The critical coupling of an exponential well

(a) A particle in three dimensions has H = p² − λv, with ħ = 1, v = q(1 + q/2)/(1 − q) and q = e^(−r). Enclose the coupling λ₁ above which it has a negative level.
(b) As in (a), with v = q(1 + q)/(1 − q).
(c) As in (a), with v = q(1 + 3q)/(1 − q).

Bounds are rounded outwards (lower ones down, upper ones up), and β is rounded up. Gaps and percentages come from the rounded numbers as printed.

(a) The lowest state is an s wave. Let f = rψ, which vanishes at r = 0 and is bounded at zero energy. Let G invert f ↦ −f″; here Gqⁿ = (1 − qⁿ)/n². Then 1/λ₁ is the top eigenvalue of the positive Birman–Schwinger operator K = Gv. The trace of K is ∫rv dr = π²/4 − 1/2, so λ₁ ≥ 1/(π²/4 − 1/2) > 0.50828.

For f > 0 and g = Kf, −g″ = vf, so Barta's inequality and the Rayleigh quotient of g give inf f/g ≤ λ₁ ≤ ∫vfg/∫vg². Integrals use ∫qⁿ dr = 1/n.

With f = 1 − q, vf = q + q²/2 and g = (1/8)h, where h = 9 − 8q − q².
  (9 + q)(f/g − 4/5) = 4/5 − 4q/5 = (4/5)(1 − q) ≥ 0
  ∫vfh = 9 − 7/4 − 5/3 − 1/8 = 131/24
  ∫vh² = 81 − 45/4 − 97/6 − 19/8 − 1/10 = 6133/120
So λ₁ ≥ 4/5 = 0.8 and λ₁ ≤ 8·(131/24)/(6133/120) = 5240/6133 < 0.85440.

By the trace, K's other eigenvalues are at most π²/4 − 1/2 − 6133/5240 ≤ 0.8 = β. This f has ∫vf² = 1 − 1/4 − 1/6 = 7/12, and Temple's inequality for K gives λ₁ ≥ (∫vfg − β∫vf²)/(∫vg² − β∫vfg) = (131/192 − 0.8·(7/12))/(6133/7680 − 0.8·(131/192)) = 552/647 > 0.85316.

So 0.85316 ≤ λ₁ ≤ 0.85440, a gap of 0.15% of λ₁ itself. Numerically (uncertified) λ₁ ≈ 0.854193. On the same scale the lower bounds 0.50828, 0.80000 and 0.85316 miss it by 40%, 6.3% and 0.12%, and the upper by 0.024%.

(b) The trace of K is ∫rv dr = π²/3 − 1, so λ₁ ≥ 1/(π²/3 − 1) > 0.436706.

With f = 1 − q, vf = q + q² and g = (1/4)h, where h = 5 − 4q − q².
  (5 + q)(f/g − 2/3) = 2/3 − 2q/3 = (2/3)(1 − q) ≥ 0
  ∫vfh = 5 + 1/2 − 5/3 − 1/4 = 43/12
  ∫vh² = 25 + 5 − 8 − 5/2 − 1/5 = 193/10
So λ₁ ≥ 2/3 > 0.666666 and λ₁ ≤ 4·(43/12)/(193/10) = 430/579 < 0.742660.

With f = 5 − 4q − q², vf = 5q + 6q² + q³ and g = (1/18)h, where h = 119 − 90q − 27q² − 2q³.
  (119 + 29q + 2q²)(f/g − 18/25) = 108/25 − 72q/25 − 36q²/25 = (1 − q)(108/25 + 36q/25) ≥ 0
  ∫vfh = 595 + 132 − 556/3 − 131/2 − 39/5 − 1/3 = 14041/30
  ∫vh² = 14161 + 3451 − 12844/3 − 3393/2 − 1313/5 − 58/3 − 4/7 = 2383849/210
So λ₁ ≥ 18/25 = 0.72 and λ₁ ≤ 18·(14041/30)/(2383849/210) < 0.742147.

By the trace, K's other eigenvalues are at most π²/3 − 1 − 2383849/1769166 ≤ 0.95 = β. This f has ∫vf² = 25 + 5 − 8 − 5/2 − 1/5 = 193/10, and Temple's inequality for K gives λ₁ ≥ (∫vfg − β∫vf²)/(∫vg² − β∫vfg) = (14041/540 − 0.95·(193/10))/(2383849/68040 − 0.95·(14041/540)) > 0.741888.

So 0.741888 ≤ λ₁ ≤ 0.742147, a gap of 0.035% of λ₁ itself. Numerically (uncertified) λ₁ ≈ 0.7421074. On the same scale the lower bounds 0.436706, 0.666666, 0.720000 and 0.741888 miss it by 41%, 10%, 3.0% and 0.030%, and the upper bounds 0.742660 and 0.742147 by 0.074% and 0.0053%.

(c) The trace of K is ∫rv dr = 2π²/3 − 3, so λ₁ ≥ 1/(2π²/3 − 3) > 0.27935.

With f = 1 − q, vf = q + 3q² and g = (1/4)h, where h = 7 − 4q − 3q².
  (7 + 3q)(f/g − 2/5) = 6/5 − 6q/5 = (6/5)(1 − q) ≥ 0
  ∫vfh = 7 + 17/2 − 5 − 9/4 = 33/4
  ∫vh² = 49 + 70 − 18 − 27 − 27/5 = 343/5
So λ₁ ≥ 2/5 = 0.4 and λ₁ ≤ 4·(33/4)/(343/5) = 165/343 < 0.48105.

With f = 7 − 4q − 3q², vf = 7q + 24q² + 9q³ and g = h, where h = 14 − 7q − 6q² − q³.
  (14 + 7q + q²)(f/g − 5/11) = 7/11 − 2q/11 − 5q²/11 = (1 − q)(7/11 + 5q/11) ≥ 0
  ∫vfh = 98 + 287/2 − 28 − 107/2 − 78/5 − 3/2 = 1429/10
  ∫vh² = 196 + 294 − 119/3 − 105 − 202/5 − 20/3 − 3/7 = 31273/105
So λ₁ ≥ 5/11 > 0.45454 and λ₁ ≤ 1·(1429/10)/(31273/105) = 30009/62546 < 0.47980.

By the trace, K's other eigenvalues are at most 2π²/3 − 3 − 62546/30009 ≤ 1.5 = β. This f has ∫vf² = 49 + 70 − 18 − 27 − 27/5 = 343/5, and Temple's inequality for K gives λ₁ ≥ (∫vfg − β∫vf²)/(∫vg² − β∫vfg) = (1429/10 − 1.5·(343/5))/(31273/105 − 1.5·(1429/10)) = 3360/7013 > 0.47911.

So 0.47911 ≤ λ₁ ≤ 0.47980, a gap of 0.14% of λ₁ itself. Numerically (uncertified) λ₁ ≈ 0.479693. On the same scale the lower bounds 0.27935, 0.40000, 0.45454 and 0.47911 miss it by 42%, 17%, 5.2% and 0.12%, and the upper bounds 0.48105 and 0.47980 by 0.28% and 0.022%.